The order of the levels of the Cornell potential for charmonium

In the continuum in three dimensions, H = −0.625∇² + V(r), in GeV and GeV⁻¹, for two quarks of mass 1.6, with V(r) = −0.25/r + 0.2r. A level's label starts with its number of radial nodes plus one. In what order do the lowest levels come, and how short a proof does each step have?

Bounds are rounded outwards (lower ones down, upper ones up), and each staircase's heights away from the curve that it bounds, sometimes with an extra margin. Gaps between levels come from the printed numbers.

At a fixed energy ε, w = √r times the radial function obeys w″ = Qw in the variable ln r, with Q = (ℓ + ½)² + 1.6r²(V − ε). By Sturm's theorem its zeros count the sector's levels below ε, and raising Q can only remove zeros. So a staircase above Q can prove that one level is below ε, and a staircase below Q that the next is above. The table lists consecutive levels from a validated integration, with the running number of states, not counting spin. It then gives the uncertified kinetic energy, the gap to the next level, between the middles of their intervals and relative to the lower one's kinetic energy, a separating ε, and the fewest steps found for the two staircases, with at most 60 each and round radii.

level | E between | states | ⟨T⟩ | gap | ε | steps
1s | 0.5308 and 0.5309 | 1 | 0.286 | 127% | 0.78 | 5 + 4
1p | 0.8929 and 0.8930 | 4 | 0.359 | 56% | 0.99 | 9 + 12
2s | 1.0926 and 1.0927 | 5 | 0.435 | 19% | 1.15 | 31 + 19
1d | 1.1749 and 1.1750 | 10 | 0.437 | 42% | 1.27 | 8 + 12
2p | 1.3567 and 1.3568 | 13 | 0.501 | 13% | 1.4 | 31 + 20
1f | 1.4218 and 1.4219 | 20 | 0.511 | 22% | 1.45 | 21 + 24
3s | 1.5318 and 1.5319 | 21 | 0.567 | 10% | – | none found
2d | 1.5889 and 1.5890 | 26 | 0.568 | 10% | 1.62 | 39 + 14
1g | 1.6471 and 1.6472 | 35 | 0.581 | – | – | –

Three of these pairs of staircases are written out below. On a step of height ±k², let a be k times its length in ln r. Then y = w′/w becomes k(y + k tanh a)/(k + y tanh a) for +k², and k(y − k tan a)/(k + y tan a) for −k². A finite first step starts w at y = k, and the last step adds a zero if it's entered with y < −k. A wall is an infinitely high step, which starts w at zero or ends the count. Each row gives the radius where a step ends, its height (proved in interval arithmetic), a, the new y and the zeros so far. The proof itself uses unrounded a and y.

For 1s < 0.78, Q = 0.25 − 0.4r − 1.248r² + 0.32r³, and a staircase above Q must give at least one zero:
r | height | a | y | zeros
0.87 | 0.26 | – | 0.5099 | 0
1.5 | −0.83 | 0.4963 | 0.01274 | 0
3.7 | −2.07 | 1.299 | −4.991 | 0
5.7 | 16.69 | 1.765 | 7.478 | 1
∞ | wall | – | – | 1

For 1p > 0.78, Q = 2.25 − 0.4r − 1.248r² + 0.32r³, and a staircase below Q must give no zeros:
r | height | a | y | zeros
1.1 | 0.72 | – | 0.8485 | 0
1.75 | −0.56 | 0.3475 | 0.4094 | 0
4.8 | −1.64 | 1.292 | −1.921 | 0
∞ | 6.96 | – | k ≈ 2.638 | 0

For 1p < 0.99, Q = 2.25 − 0.4r − 1.584r² + 0.32r³, and a staircase above Q must give at least one zero:
r | height | a | y | zeros
1.1 | 2.26 | – | 1.503 | 0
1.65 | 0.32 | 0.2294 | 1.020 | 0
2.15 | −1.28 | 0.2995 | 0.5246 | 0
2.65 | −2.75 | 0.3467 | −0.06699 | 0
4.1 | −3.96 | 0.8685 | −2.519 | 0
4.8 | −0.77 | 0.1383 | −4.398 | 0
5.7 | 7.77 | 0.4790 | −10.62 | 0
7.7 | 51.35 | 2.155 | 8.229 | 1
∞ | wall | – | – | 1

For 2s > 0.99, Q = 0.25 − 0.4r − 1.584r² + 0.32r³, and a staircase below Q must give at most one zero:
r | height | a | y | zeros
0.155 | 0.15 | – | 0.3873 | 0
0.32 | −0.03 | 0.1256 | 0.2850 | 0
0.5 | −0.31 | 0.2485 | 0.1272 | 0
0.67 | −0.64 | 0.2341 | −0.06127 | 0
0.85 | −1.04 | 0.2427 | −0.3185 | 0
1.05 | −1.55 | 0.2631 | −0.7021 | 0
1.35 | −2.39 | 0.3885 | −1.640 | 0
1.75 | −3.59 | 0.4917 | −4.948 | 0
4.7 | −6.85 | 2.586 | −1.528 | 1
5.4 | −3.4 | 0.2560 | −2.567 | 1
6.5 | 2.28 | 0.2800 | −4.020 | 1
∞ | 18.6 | – | k ≈ 4.313 | 1

For 1d < 1.27, Q = 6.25 − 0.4r − 2.032r² + 0.32r³, and a staircase above Q must give at least one zero:
r | height | a | y | zeros
1.7 | 6.26 | – | 2.502 | 0
2.35 | 1.27 | 0.3649 | 1.631 | 0
2.85 | −1.75 | 0.2552 | 0.9727 | 0
3.4 | −3.98 | 0.3520 | 0.2034 | 0
5.1 | −6.02 | 0.9948 | −3.170 | 0
6.1 | 0.84 | 0.1641 | −6.906 | 0
7.9 | 34.05 | 1.509 | 22.10 | 1
∞ | wall | – | – | 1

For 2p > 1.27, Q = 2.25 − 0.4r − 2.032r² + 0.32r³, and a staircase below Q must give at most one zero:
r | height | a | y | zeros
0.69 | 1.1 | – | 1.049 | 0
1 | 0.1 | 0.1173 | 0.7826 | 0
1.3 | −1.1 | 0.2752 | 0.4018 | 0
1.6 | −2.3 | 0.3149 | −0.08487 | 0
1.9 | −3.7 | 0.3306 | −0.7564 | 0
2.25 | −5.3 | 0.3892 | −1.966 | 0
2.7 | −7.4 | 0.4960 | −5.644 | 0
5.4 | −11.7 | 2.371 | −0.8927 | 1
6.1 | −8.8 | 0.3616 | −2.273 | 1
6.8 | −3.2 | 0.1943 | −3.501 | 1
7.8 | 6.1 | 0.3389 | −5.016 | 1
∞ | 27.3 | – | k ≈ 5.225 | 1